How much frustration a ferromagnet on the J₁–J₂–J₃ square lattice survives, J = (−1, J₂, −1)

Spins 1/2 sit on the infinite J₁–J₂–J₃ square lattice. Its 2D cell has one site (A), and A(1,0) is A shifted by (1,0) cells. Each cell's six bonds form three symmetry classes:
class 1, J₁ = −1: A–A(1,0), A–A(0,1) (first neighbours, making a connected net)
class 2, J₂ > 0: A–A(1,1), A–A(1,−1) (second neighbours, making separate nets)
class 3, J₃ = −1: A–A(2,0), A–A(0,2) (third neighbours, making separate nets)
H = Σ J Sᵢ·Sⱼ counts each bond once, with ħ = 1. Bound J₂*, the largest J₂ at which the fully polarized state is a ground state.

Bounds are rounded outwards (lower ones down, upper ones up). Gaps and percentages come from the printed bounds.

Let p₁, p₂, p₃ average the singlet projector Π = 1/4 − S·S by class. A cell's energy exceeds the polarized state's by 2p₁ − 2J₂p₂ + 2p₃. Three spins obey aΠ₁₂ + bΠ₂₃ ≥ Π₁₃/(1/a + 1/b) for a, b > 0, like conductances in series. The path A–A(1,0)–A(1,1) spans a class-2 bond. Sharing each ferromagnetic coupling among that path's symmetry copies gives 1/2 to each of its two class-1 bonds. So J₂* ≥ 1/(2 × 2) = 1/4.

To test a magnon, tilt the spins by small angles proportional to u = 1 on A, changing sign with each step along the second axis. A bond's Π is then proportional to (Δu)², and by class Σ(Δu)² is 4, 2 × 2² = 8 and 0. So J₂* ≤ 4/8 = 1/2 = 0.5.

Each of these optimized states lies below the polarized one for J₂ over its entry, by interval arithmetic.
state | J₂* ≤
two unentangled spins, repeated by (1,0) (0,2), with p₂ = 0.50 | 0.501
one 16-site cluster, repeated by (4,0) (1,4), with p₂ = 0.52 | 0.462
one 16-site cluster joined by four 4-site gates, repeated by (4,0) (1,4), with p₂ = 0.54 | 0.453
A search for compact bound states of three or four magnons found none that beats one magnon. With two magnons, the best state found gains less than 0.001 on one magnon.

Spread the coefficients of 2p₁ − 2J₂p₂ + 2p₃ over a cluster to make an operator W, perhaps with added terms whose weights cancel over equivalent places. If W ≥ 0, then summing its symmetry copies shows that no state lies below the polarized one, so J₂* ≥ J₂. Here are six of 50 clusters tried with tuned weights, each the best trade-off of bound and simplicity in its size range, except V, picked as a weaker contrast:
I, a triangle with three of its 18 neighbours: A, A(1,0), A(0,−1), A(1,−1), A(1,1), A(−1,−1)
II, a tetrahedron with four of its 20 neighbours: A, A(1,0), A(0,−1), A(1,−1), A(−1,−1), A(0,−2), A(−1,0), A(1,−2)
III, a triangle with eight of its 18 neighbours: A, A(1,0), A(0,−1), A(1,−1), A(−1,1), A(−1,0), A(0,1), A(1,1), A(−1,−1), A(2,−1), A(1,−2)
IV, a tetrahedron with nine of its 20 neighbours: A, A(1,0), A(−1,0), A(0,−1), A(0,1), A(1,−1), A(−1,−1), A(1,1), A(−1,1), A(2,0), A(−2,0), A(2,−1), A(−2,−1)
V, A with its twelve neighbours: A, A(1,0), A(−1,0), A(0,1), A(0,−1), A(1,1), A(1,−1), A(−1,1), A(−1,−1), A(2,0), A(−2,0), A(0,2), A(0,−2)
VI, a triangle with twelve of its 20 neighbours: A, A(1,0), A(−1,0), A(0,1), A(0,−1), A(0,2), A(0,−2), A(1,1), A(1,−1), A(−1,1), A(−1,−1), A(1,2), A(1,−2), A(−1,2), A(−1,−2)
The table has the best J₂ at which a search by Newton's method certified each, to 0.001, with the number of free weights in brackets.
cluster | sites | equal weights | tuned weights | added pair terms | added four-site terms | gap relative to 0.453 | seconds
I | 6 | 0.294 | 0.329 (4) | none free | 0.329 (5) | 27% | 0.3
II | 8 | 0.342 | 0.354 (9) | 0.354 (11) | 0.366 (73) | 19% | 0.9
III | 11 | 0.343 | 0.376 (16) | 0.379 (23) | not run | 16% | 8
IV | 13 | 0.354 | 0.385 (21) | 0.387 (33) | not run | 15% | 40
V | 13 | 0.328 | 0.376 (6) | 0.377 (8) | not run | 17% | 4
VI | 15 | 0.363 | 0.398 (15) | 0.400 (23) | not run | 12% | 49

At J₂ = 0.37, number the sites of V from 1 to 13 and share out these weights evenly:
Π, class 1, total 2: 1.1 over 1–2, 1–3, 1–4, 1–5; 0.9 over 2–6, 2–7, 3–8, 3–9, 4–6, 4–8, 5–7, 5–9; 0 over 2–10, 3–11, 4–12, 5–13
Π, class 2, total −0.74: −0.44 over 1–6, 1–7, 1–8, 1–9; −0.3 over 2–4, 2–5, 3–4, 3–5; 0 over 6–10, 6–12, 7–10, 7–13, 8–11, 8–12, 9–11, 9–13
Π, class 3, total 2: 0.9 over 1–10, 1–11, 1–12, 1–13; 1.2 over 2–3, 4–5; −0.1 over 6–7, 6–8, 7–9, 8–9
Interval Cholesky factorization proves W ≥ 0.0027 outside the polarized multiplet, where it vanishes, so J₂* ≥ 0.37. The table's 0.376 comes from a separate certificate at that J₂, with the weights tuned to seven decimals.

The best lower bound is the table's entry for VI with added pair terms, whose certificate isn't printed. So 0.400 ≤ J₂* ≤ 0.453. Cluster VI closes 74% of the distance from 0.25 to 0.453. The softest single magnon found would put the threshold at 0.500, which the state of one 16-site cluster joined by four 4-site gates proves too high by at least 0.047.